Frustrated array of π junctions on the cross-linked ladder: moment bootstrap

On the infinite cross-linked ladder (two legs, with both diagonals in every square), each site has a phase θ and an integer charge n = −i∂/∂θ. A site has 2 leg bonds, 1 rung bond and 2 diagonal bonds. With θ_ij = θ_i − θ_j,
H = ½ Σ n_i² + (1/3) Σ_leg cos θ_ij + (1/6) Σ_rung cos θ_ij + (1/3) Σ_diagonal cos θ_ij.
Bound the ground-state energy per site, e.

Bounds and proved ranges are rounded outwards (lower ends down, upper ends up). Gaps come from the rounded bounds.

A first lower bound is an uncertainty relation. Let C + iS = −(1/3) Σ_leg exp i(θ − θ_j) − (1/6) exp i(θ − θ_rung) − (1/3) Σ_diagonal exp i(θ − θ_j) around a site, so that C² + S² ≤ 9/4. For A = n − i(1/2)S, A†A ≥ 0 reads n² ≥ ½C − ¼S². A site's energy is at least ½n² − ½C ≥ (1/8)C² − ¼C − 9/32, so e ≥ −13/32.

Trial states give the upper bounds −0.1152 from a mean-field product with |⟨exp iθ⟩| = 0.71; −0.1248 from a product of clusters of 4 sites; −0.1273, −0.1365, −0.1394 and −0.1397 from matrix-product states of bond dimension 2, 4, 8 and 12.

The bootstrap works with the moments of a large periodic lattice's ground state, which stays a ground state when averaged over the space group, complex conjugation, the global phase and (θ, n) → (−θ, −n). Let 1 be a neighbour of site 0 across a leg bond, 2 be a neighbour across a rung bond and 3 be a neighbour across a diagonal bond, with a prime for another such neighbour, and average over the choices. Products are Weyl-ordered. Then
e = ½⟨n²⟩ + (1/3)⟨cos(θ₀ − θ₁)⟩ + (1/12)⟨cos(θ₀ − θ₂)⟩ + (1/3)⟨cos(θ₀ − θ₃)⟩.
Minimizing this under constraints that the ground state obeys gives a lower bound. For any operators O, the matrix ⟨O†O′⟩ is positive (positivity), and ⟨[H, O]⟩ = 0 (stationarity). As no O can lower the energy, the matrix G(O, O′) = ½⟨O†[H, O′] + O′†[H, O]⟩ is positive too (stability). For example,
⟨[H, n₀ exp i(θ₀ − θ₁)]⟩ = 1/6 + (1/6)⟨cos(θ₁ − θ₁′)⟩ + (1/12)⟨cos(θ₁ − θ₂)⟩ + (1/3)⟨cos(θ₁ − θ₃)⟩ − ⟨n₀n₁ cos(θ₀ − θ₁)⟩ + ⟨n₀² cos(θ₀ − θ₁)⟩ − (1/6)⟨cos(2θ₀ − 2θ₁)⟩ − (1/6)⟨cos(2θ₀ − θ₁ − θ₁′)⟩ − (1/12)⟨cos(2θ₀ − θ₁ − θ₂)⟩ − (1/3)⟨cos(2θ₀ − θ₁ − θ₃)⟩ = 0
⟨[H, n₀ exp i(θ₀ − θ₂)]⟩ = 1/12 + (1/3)⟨cos(θ₁ − θ₂)⟩ + (1/3)⟨cos(θ₂ − θ₃)⟩ − ⟨n₀n₂ cos(θ₀ − θ₂)⟩ + ⟨n₀² cos(θ₀ − θ₂)⟩ − (1/12)⟨cos(2θ₀ − 2θ₂)⟩ − (1/3)⟨cos(2θ₀ − θ₁ − θ₂)⟩ − (1/3)⟨cos(2θ₀ − θ₂ − θ₃)⟩ = 0
G(n, n) = −(1/3)⟨cos(θ₀ − θ₁)⟩ − (1/12)⟨cos(θ₀ − θ₂)⟩ − (1/3)⟨cos(θ₀ − θ₃)⟩
G(exp(iθ), exp(iθ)) = 1/2
G(n exp(iθ), n exp(iθ)) = 1/8 + (3/2)⟨n²⟩ − (1/3)⟨cos(θ₀ − θ₁)⟩ − (1/12)⟨cos(θ₀ − θ₂)⟩ − (1/3)⟨cos(θ₀ − θ₃)⟩
G(exp(iθ), n exp(iθ)) = 1/4 + ⟨n²⟩

The first rung is positivity for the operators 1, n₀, and n_j and exp ±iθ_0j for the 5 neighbours j of site 0. Later rungs add stationarity and stability, which grow with the moments in use, and these groups of operators (not counting any that the first rung has):
phases (30 operators): exp iθ within seven steps
far (32 operators): n and exp iθ_ij on bonds with an end within one step
two-step (28 operators): exp iθ_ik for two-step paths ijk that contain site 0
doubles (70 operators): exp 2iθ_ij on bonds at site 0, and exp ±i(θ_ji + θ_jk) for paths ijk that contain site 0
kicks (32 operators): exp iθ_i times 1, n_i, n_j or exp iθ_ij on the same bonds
currents (20 operators): n_i exp ±iθ_ij there
Each dual certificate is checked in interval arithmetic. Its residual is controlled by a priori bounds from ⟨n²⟩ ≤ 1.6, which holds because e is at most the energy of n = 0.

Each row keeps the earlier constraints. Where there was a choice, the first column shows the gap that each candidate would leave, and the best was taken. Gaps to −0.1397 are relative to the best trial state's gain over the state n = 0, which is 0.1397.
gap if added | added | moments | largest matrix | e ≥ | gap | seconds (other candidates excluded)
– | first rung | 20 | 17 | −0.2262 | 62% | 0.01
phases 62%, far 56%, two-step 52%, doubles 33%, kicks 30%, currents 30%, stationarity 62%, stability 62% | kicks | 71 | 32 | −0.1812 | 30% | 0.03
phases 25%, far 27%, two-step 28%, doubles 30%, currents 30%, stationarity 29%, stability 29% | phases | 155 | 56 | −0.1751 | 25% | 0.06
far 25%, two-step 25%, doubles 25%, currents 25%, stationarity 24%, stability 25% | stationarity | 155 | 56 | −0.1738 | 24% | 0.07
far 24%, two-step 24%, doubles 24%, currents 23%, stability 24% | currents | 183 | 56 | −0.1722 | 23% | 0.08
far 20%, two-step 19%, doubles 16%, stability 18% | doubles | 493 | 107 | −0.1625 | 16% | 0.6
far 15%, two-step 14%, stability 14% | stability | 1439 | 107 | −0.1589 | 14% | 5
far 12%, two-step 12% | far | 1685 | 139 | −0.1566 | 12% | 7
– | two-step | 1714 | 155 | −0.1559 | 12% | 8
The last rung has 155 stationarity equations. Its gap is 16% without doubles, 14% without currents, 14% without stability, 13% without stationarity and still 12% without any one of far, two-step, phases or kicks.

Some optimal moments of the first and last rungs follow. They are uncertified, and quantities at an optimum use their unrounded values. Extremizing a moment on the last rung, with the energy held below the best trial state's, proves a range for it. A dash marks a first-rung moment that isn't in e, or a range that wasn't calculated.
moment | first rung | last rung | proved range
⟨n²⟩ | 0.24 | 0.33 | 0.23 to 0.43
⟨cos(θ₀ − θ₁)⟩ | −0.58 | −0.54 | −0.60 to −0.40
⟨cos(θ₀ − θ₂)⟩ | 0.49 | 0.49 | 0.29 to 0.57
⟨cos(θ₀ − θ₃)⟩ | −0.577 | −0.544 | –
⟨n₀n₁⟩ | – | −0.067 | –
⟨cos(2θ₀ − 2θ₁)⟩ | – | 0.098 | –
At the last optimum, G(exp(iθ), n exp(iθ))² ≤ G(exp(iθ), exp(iθ)) G(n exp(iθ), n exp(iθ)) reads 0.582² ≤ 0.500 × 0.945. In all, −0.1559 ≤ e ≤ −0.1397. Fitted to the last rung's moments, the operator A ≈ n₀ + 0.31i Σ_leg sin θ_0j − 0.051i Σ_rung sin θ_0j + 0.31i Σ_diagonal sin θ_0j + 0.051i Σ_leg sin 2θ_0j + 0.039i Σ_rung sin 2θ_0j + 0.051i Σ_diagonal sin 2θ_0j has ⟨A†A⟩ = 0.0091 before rounding, against 0.33 for its first term alone, so its square is a nearly tight constraint.

With kicks, phases, stationarity, currents and doubles added, at other Josephson couplings:
factor | e ≥ | trial state's e | ⟨n²⟩
1/4 | −0.00733 | −0.00683 | 0.012 to 0.024
1/2 | −0.0354 | −0.0277 | 0.04 to 0.19
2 | −0.527 | −0.505 | 0.49 to 0.67
4 | −1.391 | −1.369 | 0.81 to 0.98